Ground state of a quantum tree with five Dirichlet ends

The wires are AB, BC, BE, CD, DF, DG, FI, GH, AO, AO, CO, FO, GO of length 1. On each, the Hamiltonian is −d²/dx². At an end marked O, ψ = 0. At the vertices A to I, ψ is continuous and its outgoing slopes add up to zero. Bound the lowest level λ₁.

Bounds are rounded outwards (lower ones down, upper ones up), and the tabulated energies are rounded up. Gaps come from the printed bounds.

The total length is 13, and cutting BE, FI or GH would isolate a part from O, so rearrangement onto an interval with one free end gives λ₁ ≥ π²/676 ≥ 0.0146.

The torsion function w solves −w″ = 1. Its vertex values, named after the vertices, obey Σ(own − neighbour's)/ℓ = Σℓ/2, summed over a vertex's wires, of lengths ℓ:

6A − 2B = 3
−2A + 6B − 2C − 2E = 3
−2B + 6C − 2D = 3
−2C + 6D − 2F − 2G = 3
−2B + 2E = 1
−2D + 6F − 2I = 3
−2D + 6G − 2H = 3
−2G + 2H = 1
−2F + 2I = 1

So (A, B, C, D, E, F, G, H, I) = (3, 6, 5, 6, 7, 5, 5, 6, 6)/2.

wire | ℓ | w, with x from the first end | maximum | ∫w | ∫w²
AB | 1 | 3/2 + 2x − x²/2 | 3 at B | 7/3 | 5.633
BC | 1 | 3 − x²/2 | 3 at B | 17/6 | 8.050
BE | 1 | 3 + x − x²/2 | 7/2 at E | 10/3 | 11.133
CD | 1 | 5/2 + x − x²/2 | 3 at D | 17/6 | 8.050
DF | 1 | 3 − x²/2 | 3 at D | 17/6 | 8.050
DG | 1 | 3 − x²/2 | 3 at D | 17/6 | 8.050
FI | 1 | 5/2 + x − x²/2 | 3 at I | 17/6 | 8.050
GH | 1 | 5/2 + x − x²/2 | 3 at H | 17/6 | 8.050
AO | 1 | 3/2 − x − x²/2 | 3/2 at A | 5/6 | 0.883
AO | 1 | 3/2 − x − x²/2 | 3/2 at A | 5/6 | 0.883
CO | 1 | 5/2 − 2x − x²/2 | 5/2 at C | 4/3 | 2.300
FO | 1 | 5/2 − 2x − x²/2 | 5/2 at F | 4/3 | 2.300
GO | 1 | 5/2 − 2x − x²/2 | 5/2 at G | 4/3 | 2.300

For a positive function, the least value of −w″/w is a lower bound (Barta), so λ₁ ≥ 1/max w ≥ 0.2857. As a trial state, w gives λ₁ ≤ ∫w/∫w² ≈ 28.33/73.73, at most 0.3843.

A bound on λ₂ comes from the trace of the Green function. Between vertices it is the inverse R of the conductance matrix, and 38R has the lower triangle

A: 16
B: 10 30
C: 4 12 20
D: 2 6 10 24
E: 10 30 12 6 68
F: 1 3 5 12 3 25
G: 1 3 5 12 3 6 25
H: 1 3 5 12 3 6 25 63
I: 1 3 5 12 3 25 6 6 63

Setting ψ = 0 at all vertices lowers no level, and reduces Σ1/λₙ by T = Σℓ(Rᵤᵤ + Rᵤᵥ + Rᵥᵥ)/3 = (56 + 62 + 128 + 54 + 61 + 61 + 113 + 113 + 16 + 16 + 20 + 25 + 25)/114 = 125/19. It leaves the lowest levels π² and π². So 1/λ₁ ≤ T + 1/π², or λ₁ ≥ 0.1496, and 1/λ₂ ≤ T + 2/π² − 1/0.3843, or λ₂ ≥ 0.239. That fails to clear 0.3843.

Grounding one more vertex (ψ = 0 there) gives a lowest level of at most λ₂. The new torsion function peaks at 93/32 for A, 27/10 for B, 19/8 for C, 11/4 for D, 2.846 for E, 16/5 for F, 16/5 for G, 47/14 for H and 47/14 for I. With C grounded it has A = 1, B = 3/2, D = 7/4, E = 2, F = 15/8, G = 15/8, H = 19/8, I = 19/8 and peaks at H and at I, so Barta gives λ₂ ≥ 0.421.

With more digits, the energy of w is 28.3333/73.7333 ≈ 0.38427, and its variance is 13/73.7333 − 0.38427² ≈ 0.02865. Temple's bound is 0.38427 − 0.02865/(0.421 − 0.38427), which leaves nothing. Each further step solves −v″ = w and replaces w by v. The table gives its energy and variance, and Temple's bound both with λ₂ ≥ 0.421 and with λ₂ ≥ 0.606, which an exact count of levels proves.

step | upper | variance | lower, with 0.421 | with 0.606 | smaller gap/upper | time so far
1 | 0.3843 | 0.02865 | no bound | 0.2550 | 34% | <1 ms
2 | 0.37891 | 0.000216 | 0.37377 | 0.37795 | 0.25% | 2 ms
3 | 0.3788174 | 4.48×10⁻⁶ | 0.378711 | 0.378797 | 0.0054% | 4 ms
4 | 0.378815322 | 1.037×10⁻⁷ | 0.37881286 | 0.37881486 | 0.00012% | 6 ms